Glauber dynamics of the three-state Potts model on the square–octagon lattice

Every site of the square–octagon lattice (each site has 2 square bonds and 1 linking bond) has a colour a, b or c. A configuration's weight has a factor 2/5 per bond with equal colours. At rate 1 each site is redrawn given the rest. Bound the generator's least nonzero decay rate Δ, for all large periodic systems whose sides are multiples of 6 cells.

All bounds and ranges are rounded outwards (lower limits down, upper ones up). The percentage width comes from the printed bounds.

Dobrushin's bound. A one-site difference between two coupled copies heals at rate 1. It spreads to a neighbour no faster than its influence, the total variation by which it changes that neighbour's law. So Δ ≥ 1 − Σ influence. Throughout, outside neighbours are treated as independent, even if shared or adjacent, which only adds cases. A site's law, as one neighbour (the partner) changes, with one row for each value of its odds, up to symmetry:
other neighbours | odds a:b:c without the partner | odds if the partner is a, b, c | influence
square bond:
square a, linking b | 2:2:5 | 4:10:25, 10:4:25, 1:1:1 | 4/13
square a, linking a | 4:25:25 | 8:125:125, 4:10:25, 4:25:10 | 5/13
linking bond:
square ab | 2:2:5 | 4:10:25, 10:4:25, 1:1:1 | 4/13
square aa | 4:25:25 | 8:125:125, 4:10:25, 4:25:10 | 5/13
Here 1 − (2·5/13 + 1·5/13) is −2/13, so it fails.

Pairs. Minus the generator is a sum H of projectors hₓ = 1 − (conditional average over site x), which commute unless adjacent, so H² ≥ H + Σ{h,h′} over bonds. Also {h,h′} ≥ −c(h + h′), with c the two sites' maximal correlation given the rest. The largest distinct values:
bond | their odds without each other | joint weights | c²
square | 4:25:25, 4:25:25 | [[32,500,500], [500,1250,3125], [500,3125,1250]] | 25/169
linking | 4:25:25, 4:25:25 | [[32,500,500], [500,1250,3125], [500,3125,1250]] | 25/169
So the largest c on each bond equals the largest influence, and this gains nothing on Dobrushin.

The coefficient of h may depend on the other sites, which h leaves alone. An exact check shows {h,h′} + ah + a′h′ ≥ 0 with these a, listed by the site's odds without its partner, for partner a, b, c:
square bond: 4:25:25 → 0.326, 0.393, 0.393; 25:4:25 → 0.393, 0.326, 0.393; 5:2:2 → 0.326, 0.292, 0.292; 25:25:4 → 0.393, 0.393, 0.326; 2:2:5 → 0.292, 0.292, 0.326; 2:5:2 → 0.292, 0.326, 0.292
linking bond: 4:25:25 → 0.326, 0.393, 0.393; 25:4:25 → 0.393, 0.326, 0.393; 5:2:2 → 0.326, 0.292, 0.292; 25:25:4 → 0.393, 0.393, 0.326; 2:2:5 → 0.292, 0.292, 0.326; 2:5:2 → 0.292, 0.326, 0.292
Over its bonds, a site's a add up, for example, to 0.393 + 0.292 + 0.292 = 0.977 amid square ab, linking a; 0.393 + 0.292 + 0.292 = 0.977 amid square ac, linking a; 0.393 + 0.292 + 0.292 = 0.977 amid square ab, linking b; 0.326 + 0.326 + 0.326 = 0.978 amid square ac, linking b; 0.326 + 0.326 + 0.326 = 0.978 amid square ab, linking c; 0.393 + 0.292 + 0.292 = 0.977 amid square ac, linking c; 0.326 + 0.326 + 0.326 = 0.978 amid square bc, linking a. The largest possible sum is 0.978, so Δ ≥ 0.022.

Clusters. A semidefinite program shares the products in H² among the bonds and the connected sets of k sites, so that each set's Σb{h,h′} + Σah is ≥ 0 for every boundary. Then Δ ≥ 1 − Σa, summed over the sets that contain a site.
k | shapes | boundary cases | Δ ≥ (each a constant) | Δ ≥ (each a depends on the neighbours) | unknowns in the latter | seconds
2 | 2 | 42 | fails (≈ −0.15) | 0.0242 | 36 | 0.07
3 | 2 | 213 | 0.0194 | 0.114 | 140 | 3
Without the positive products of non-neighbours, k = 3 gives 0.0911.

Upper bound. Δ ≤ ⟨H²⟩/⟨H⟩ for any test function. Take Σεₓuₓ, with u = 0, 1, −1 on a, b, c and ε alternating in sign. With dₓ = hₓuₓ, the ratio is 1 + 2Σ_bonds Re(ε*ε′)⟨dd′⟩/Σ_sites |ε|²⟨d²⟩. Each average lies between its extremes over all boundary conditions of a surrounding patch:
patch | ⟨d²⟩ | ⟨dd′⟩ square | ⟨dd′⟩ linking | Δ ≤
6 sites (0.02 s) | 0.42 to 0.652 | 0.076 to 0.149 | 0.07 to 0.172 | 0.660
10 sites (0.06 s) | 0.488 to 0.617 | 0.092 to 0.141 | 0.091 to 0.147 | 0.555
12 sites (0.2 s) | 0.494 to 0.6 | 0.099 to 0.135 | 0.101 to 0.143 | 0.502
Per cell, the last is 1 + (−8·0.099 − 4·0.101)/(4·0.6). So 0.114 ≤ Δ ≤ 0.502, a width of 77% of the upper bound.